Quenched free energy of a disordered Blume–Capel chain

An infinite chain has spins σ = 0, ±1. A step adds a spin, with weight x^(1 + σσ′) for its bond, times u if it is ±1 or v if it is 0. Steps are independently of type A with v = 3 or B with v = 6, with probabilities 3/4 and 1/4, and x = 3 and u = 1 throughout. Bound γ = lim ⟨ln Z⟩/N = −βf per step.

Bounds are rounded outwards (lower ones down, upper ones up), as are the least and greatest ratios below. Gaps come from the printed numbers.

The state is the last spin, ±1 or 0. From the old state (row) to the new (column), the transfer matrices are A = [10 9; 6 9] and B = [10 18; 6 18].

By Jensen, averaging Z itself bounds γ from above: (3/4)A + (1/4)B = [40 45; 24 45]/4 has the characteristic polynomial 4λ² − 85λ + 180 and top eigenvalue (85 + √4345)/8 ≈ 18.8646, so γ ≤ 2.9373. Multiplying each type's matrix by some c > 0 only adds ⟨ln c⟩ to γ, but can improve this annealed bound (Morita). Annealing shifts the types' frequencies to 0.669 and 0.331, and c = (3, 2) counters that. It gives [110 117; 66 117]/4, with eigenvalue (227 + √30937)/8 ≈ 50.3611, and subtracting (3/4) ln 3 + (1/4) ln 2 leaves γ ≤ 2.9220. Such weights on runs of 2, 3 and 4 steps give 2.9219503, 2.9219503 and 2.9219503. From below, ln Z is convex in the entries' logarithms, so each entry may be replaced by its geometric mean: [10 10.7029; 6 10.7029] has eigenvalue 18.3727, and γ ≥ 2.9108.

End the product of matrices with the column e = (4, 3), which doesn't change γ. A step M after the k steps W multiplies Z by a weighted mean of the ratios of WMe's components to We's, whatever came earlier. So the mean logarithms of the least and greatest ratio bound γ.
k = 0: Ae = (67, 51): 67/4 to 17; Be = (94, 78): 47/2 to 26. So (3/4) ln(67/4) + (1/4) ln(47/2) ≤ γ ≤ (3/4) ln 17 + (1/4) ln 26, or 2.903 ≤ γ ≤ 2.940.
k = 1: AAe = (1129, 861): 1129/67 to 287/17; ABe = (1642, 1266): 1642/67 to 422/17; BAe = (1588, 1320): 794/47 to 220/13; BBe = (2344, 1968): 1172/47 to 328/13. So (9/16) ln(1129/67) + (3/16) ln(1642/67) + (3/16) ln(794/47) + (1/16) ln(1172/47) ≤ γ ≤ (9/16) ln(287/17) + (3/16) ln(422/17) + (3/16) ln(220/13) + (1/16) ln(328/13), or 2.9196 ≤ γ ≤ 2.9242.
k = 2: AAAe = (19039, 14523): 16.863 to 16.868; AABe = (27814, 21246): 24.635 to 24.676; ABAe = (27760, 21408): 16.906 to 16.910; ABBe = (41152, 31776): 25.062 to 25.100; BAAe = (26788, 22272): 16.869 to 928/55; BABe = (39208, 32640): 24.690 to 272/11; BBAe = (39640, 33288): 16.911 to 1387/82; BBBe = (58864, 49488): 25.112 to 1031/41. The unrounded ratios give 2.92165 ≤ γ ≤ 2.92222.
k = 3: AAAAe = (321097, 244941): 16.865 to 16.866; AAABe = (469354, 358098): 24.652 to 24.658; AABAe = (470272, 359232): 16.907 to 16.909; AABBe = (697504, 532896): 25.077 to 25.083; ABAAe = (468328, 361176): 16.870 to 16.872; ABABe = (685840, 529008): 24.706 to 24.711; ABBAe = (695992, 537432): 16.912 to 16.914; ABBBe = (1034032, 798576): 25.127 to 25.132; BAAAe = (451804, 375648): 16.865 to 16.867; BAABe = (660568, 549312): 24.659 to 24.664; BABAe = (662944, 551904): 16.908 to 16.909; BABBe = (983488, 818880): 25.083 to 853/34; BBAAe = (668776, 561624): 16.871 to 16.872; BBABe = (979600, 822768): 24.712 to 24.717; BBBAe = (995584, 837024): 16.913 to 16.914; BBBBe = (1479424, 1243968): 25.132 to 25.137. The unrounded ratios give 2.921914 ≤ γ ≤ 2.921984.

Gaps are relative to the plain annealed bound's excess over the last row's midpoint, 0.0153.
k | sequences | γ ≥ | γ ≤ | gap | time
3 | 16 | 2.921914 | 2.921984 | 0.46% | <0.01 s
4 | 32 | 2.9219457 | 2.9219544 | 0.057% | <0.01 s
5 | 64 | 2.9219496 | 2.9219508 | 0.0078% | <0.01 s
6 | 128 | 2.92195016 | 2.92195030 | 0.00092% | <0.01 s

The periodic chain AABA = [60760 75744; 46392 57888] grows at 2.9209 per step, below γ. Long pure stretches, with eigenvalues (19 + √217)/2 and 14 + 2√31, give 2.9250, above γ.